The inverse-distance sum at N in nitrate from density matrices under an energy cap

Nitrate, NO₃⁻, is trigonal planar, in the yz plane with one bond along z. It has N–O = 1.25 Å. Ĥ is the Coulomb Hamiltonian of 6 electrons (26 more are frozen) in 7 orbitals: 1e″⁴ 1a₂′² of Hartree–Fock (RHF) in aug-cc-pVDZ, and the 4 virtual combinations closest to the STO-3G space. Its rounded integrals define a finite-basis problem, not the continuum one. Energies are in mEh, with totals counted from E(RHF) = −278.975 Eh. The Fock levels are 1e″ −243 (100% on O), 1a₂′ −227 (100% on O), 2a₂″ 399 (51% on O), 5a₁′ 770 (60% on O) and 5e′ 939 (52% on O). Percentages are uncertified weights of orbitals on sets of like atoms and, below, of vectors in excitations i → a of the RHF determinant (only the largest are listed).

ψ is the lowest of 136 ¹A₁ states (in C₂v), and A is the inverse-distance sum at N, Σ1/r over the active electrons, with r measured from the N nucleus (in a₀⁻¹). Operators are projected on these states. Enclose ⟨A⟩ in ψ by semidefinite programs over the 197 elements of the one- and two-electron density matrices, given the electron number N, the spin S and an upper bound U on the energy. Bounds are rounded outwards. Widths are taken from the printed bounds; other table entries, intermediate steps and diagnostics use unrounded values.

The one-electron matrix of A has the rounded eigenvalues 0.387, 0.397 (×2), 0.763, 0.769, 0.893 (×2). Filling the unrounded ones from either end with 3 pairs gives A₋ = 2.36 ≤ A ≤ A₊ = 5.11. Shell by shell, RHF gives 4×0.3967 (1e″) + 2×0.3873 (1a₂′) ≈ 2.361. Every state has ⟨O†O⟩ ≥ 0 for O ~ aa (D), a†a† (Q) and a†a (G), and ⟨O†O + OO†⟩ ≥ 0 for aaa (T1) and a†aa (T2). For O ~ a†a that keep its spin and spatial symmetry, the eigenstate ψ also obeys 3 Brillouin equations ⟨[Ĥ, O]⟩ = 0 (B) and, being the lowest, stability, ⟨[O†, [Ĥ, O]]⟩ ≥ 0 (St). So ⟨A⟩ lies between the extremes of A over all density matrices that pass these tests and have ⟨Ĥ⟩ ≤ U; no gap is needed. With U = −23.67, from full CI, verified dual solutions give these intervals, whose widths are in units of 0.0169, the distance from RHF's 2.3612 to the uncertified true 2.3781:
conditions | largest block | seconds | energy ≥ | ⟨A⟩ | width
D and occupations ≤ 2 | 10 | 0.23 | −870 | [2.36, 3.45] | 64
DQ | 10 | 0.32 | −43 | [2.36, 2.47] | 6.5
DQG | 13 | 0.60 | −25.4 | [2.371, 2.391] | 1.2
DQG + B | 13 | 0.60 | −25.4 | [2.371, 2.391] | 1.2
DQG + T1 + T2 | 86 | 9.0 | −23.715 | [2.3767, 2.3797] | 0.18
DQG + T1 + T2 + B | 86 | 8.8 | −23.715 | [2.3767, 2.3797] | 0.18

B removes under 3% of the DQG width. It cannot raise the energy bound, since the relaxed set is closed under orbital rotations. T1 and T2 take the distance from that bound to U from 1.73 to 0.045, for which a square-root law predicts a width of 0.02×√(0.045/1.73) ≈ 0.0032; it is 0.003. Keeping occupations between 0 and 2, DQG + B gives [2.368, 2.409] without D, [2.368, 2.436] without Q and [2.36, 2.47] without G.

On states of this N and S, with the squares O†O sorted by O's spin, the DQG certificates read, with rounded multipliers, A − 2.371 ⪰ 0.00214(U − Ĥ) + squares, whose mean in ψ includes 34% from singlet G, 31% from singlet Q and 17% from triplet G; and 2.391 − A ⪰ 0.00364(U − Ĥ) + squares, whose mean in ψ includes 27% from singlet G, 26% from singlet Q and 22% from singlet D. DQG's extreme one-electron density matrices (uncertified) differ most in:
element | of A | at the minimum | in ψ | at the maximum
2a₂″ | 0.763 | 0.023 | 0.040 | 0.067
1e″ (one orbital) | 0.397 | 1.988 | 1.979 | 1.965
1a₂′ | 0.387 | 1.997 | 1.997 | 1.991
5e′ (one orbital) | 0.893 | 0.001 | 0.002 | 0.004
The minimum has a violated doublet T2 condition, led by a†(1e″) a(1e″) a(2a₂″). The maximum has a violated doublet T2 condition, led by a†(1e″) a(1e″) a(2a₂″).

Looser caps give these intervals, beside the extremes over genuine states under the same cap:
cap U | all ¹A₁ states (uncertified) | DQG | DQG + B | DQG + B + St
none | – | [2.36, 5.11] | [2.36, 5.11] | [2.36, 4.66]
0 (RHF) | [2.361, 2.429] | [2.361, 2.438] | [2.361, 2.438] | [2.361, 2.438]
−23.2 (CISD) | [2.3737, 2.3832] | [2.370, 2.393] | [2.370, 2.393] | [2.370, 2.393]
−23.67 (full CI) | [2.3775, 2.3787] | [2.371, 2.391] | [2.371, 2.391] | [2.371, 2.391]

With no cap, B and St leave 84% of DQG's interval, and B alone 100%. The RHF value, 2.36125, is first excluded by DQG, and DQG + T1 + T2 proves that correlation in this space raises ⟨A⟩ by 0.0154 to 0.0185 a₀⁻¹.